Certified correlations of the spin-½ Heisenberg ladder with second-neighbour leg bonds

Each cell n ∈ ℤ has spins aₙ and bₙ of length ½ (ħ = 1), and

H = Σₙ [aₙ·aₙ₊₁ + bₙ·bₙ₊₁ + 0.5 aₙ·bₙ + 0.25 (aₙ·aₙ₊₂ + bₙ·bₙ₊₂)].

Bound the mean of O = aₙ·aₙ₊₁, averaged over n, in every ground state, and then other correlations.

Bounds, including those on probabilities, are rounded outwards (lower ones down, upper ones up). Widths and probabilities come from the printed bounds.

The spectrum of O runs from −0.75 to 0.25. A matrix-product state of bond dimension χ = 48 has energy at most U = −0.8882 per cell. A ground state of H is a trial state for H + tΣₙO, so if that operator's energy is at least L(t), then t⟨O⟩ ≥ L(t) − U.

For t = 2, that operator is the sum of the translates of

K = 1.5 a₂·a₃ + 1.5 a₃·a₄ + 0.48 b₁·b₂ + 0.52 b₂·b₃ + 0.12 a₂·b₂ + 0.38 a₃·b₃ + 0.25 a₂·a₄ + 0.25 b₁·b₃.

The sectors of K begin at −1.840 for total spin 0, −1.925 for 1, −1.154 for 2 and 1.25 for 3. So ⟨O⟩ ≥ (−1.925 + 0.8882)/2 ≥ −0.519.

For t = −0.5, take

K = 0.26 a₂·a₃ + 0.24 a₃·a₄ + 0.5 b₁·b₂ + 0.5 b₂·b₃ + 0.48 a₂·b₂ + 0.02 a₃·b₃ + 0.25 a₂·a₄ + 0.25 b₁·b₃.

The sectors of K begin at −0.735 for total spin 0, −0.736 for 1, −0.396 for 2 and 0.625 for 3. So ⟨O⟩ ≤ (−0.736 + 0.8882)/(−0.5) ≤ −0.304.

Averaged over translations, any state's density matrix on the consecutive sites b₁, a₂, b₂, a₃, b₃, a₄, b₄, a₅, b₅, a₆ (written b₁…a₆) has equal marginals on its first and last eight spins. Minimizing the energy over all such matrices, at round values of t picked with hindsight from the optimization below, gives:

t | L(t) | ⟨O⟩
−1 | −0.572 | ≤ −0.316
−0.5 | −0.699 | ≤ −0.378
−0.2 | −0.8169 | ≤ −0.356
0.5 | −1.119 | ≥ −0.462
1 | −1.343 | ≥ −0.455
2 | −1.799 | ≥ −0.456

With t optimized for each side, and shown rounded, the interval closes as follows. Each row rests on separate certificates, which are not printed. Widths are fractions of the operator's spectral range.

best cluster tried of each length, by L(0) | L(0) | best t (lower, upper) | ⟨O⟩ | width | time
b₁…a₄ | −0.937 | 13, −0.396 | −0.500 to −0.322 | 18% | 0.1 s
a₁…a₄ | −0.929 | 10, −0.48 | −0.500 to −0.365 | 14% | 0.1 s
a₁…b₄ | −0.929 | 10, −0.49 | −0.500 to −0.369 | 13% | 0.2 s
a₁…a₅ | −0.907 | 2.743, −0.498 | −0.463 to −0.376 | 8.7% | 0.4 s
b₁…a₆ | −0.901 | 1.2, −0.45 | −0.455 to −0.379 | 7.6% | 1 s

Without any U, b₁…a₆ allows −0.468 to 0.25; with U = −0.49999 (χ = 1), −0.468 to 0.056; with U = −0.689 (χ = 2), −0.468 to −0.123; with U = −0.865 (χ = 4), −0.465 to −0.336; with U = −0.8863 (χ = 8), −0.456 to −0.375.

The same method bounds other means. The last two columns, from the density matrix that gives L(0) and from the trial state, are uncertified.

operator | spectral range | proved on b₁…a₆ | width | at L(0) | trial state
aₙ·aₙ₊₁ | 1 | −0.455 to −0.379 | 7.6% | −0.426 | −0.400
aₙ·bₙ | 1 | −0.389 to −0.152 | 24% | −0.272 | −0.317
aₙ·aₙ₊₂ | 1 | 0.099 to 0.223 | 12% | 0.174 | 0.141
bₙ·aₙ₊₁ | 1 | 0.102 to 0.218 | 12% | 0.172 | 0.181
bₙ·aₙ₊₂ | 1 | −0.224 to −0.050 | 17% | −0.139 | −0.127
bₙ·aₙ₊₃ | 1 | 0.022 to 0.178 | 16% | 0.120 | 0.077
aₙ·aₙ₊₃ | 1 | −0.261 to −0.044 | 22% | −0.161 | −0.085
bₙ·aₙ₊₄ | 1 | −0.224 to 0.015 | 24% | −0.139 | −0.054
aₙ·aₙ₊₄ | 1 | −0.046 to 0.224 | 27% | 0.174 | 0.052

These averages over n have consequences. The spins aₙ and aₙ₊₁ are entangled for at least some n, as −0.379 < −0.25, the limit for separable states, and form a singlet with mean probability 62.9 to 70.5%. The term 0.25 aₙ·aₙ₊₂ has a positive mean energy, at least 0.024. The signs of ⟨bₙ·aₙ₊₄⟩ and ⟨aₙ·aₙ₊₄⟩ stay open.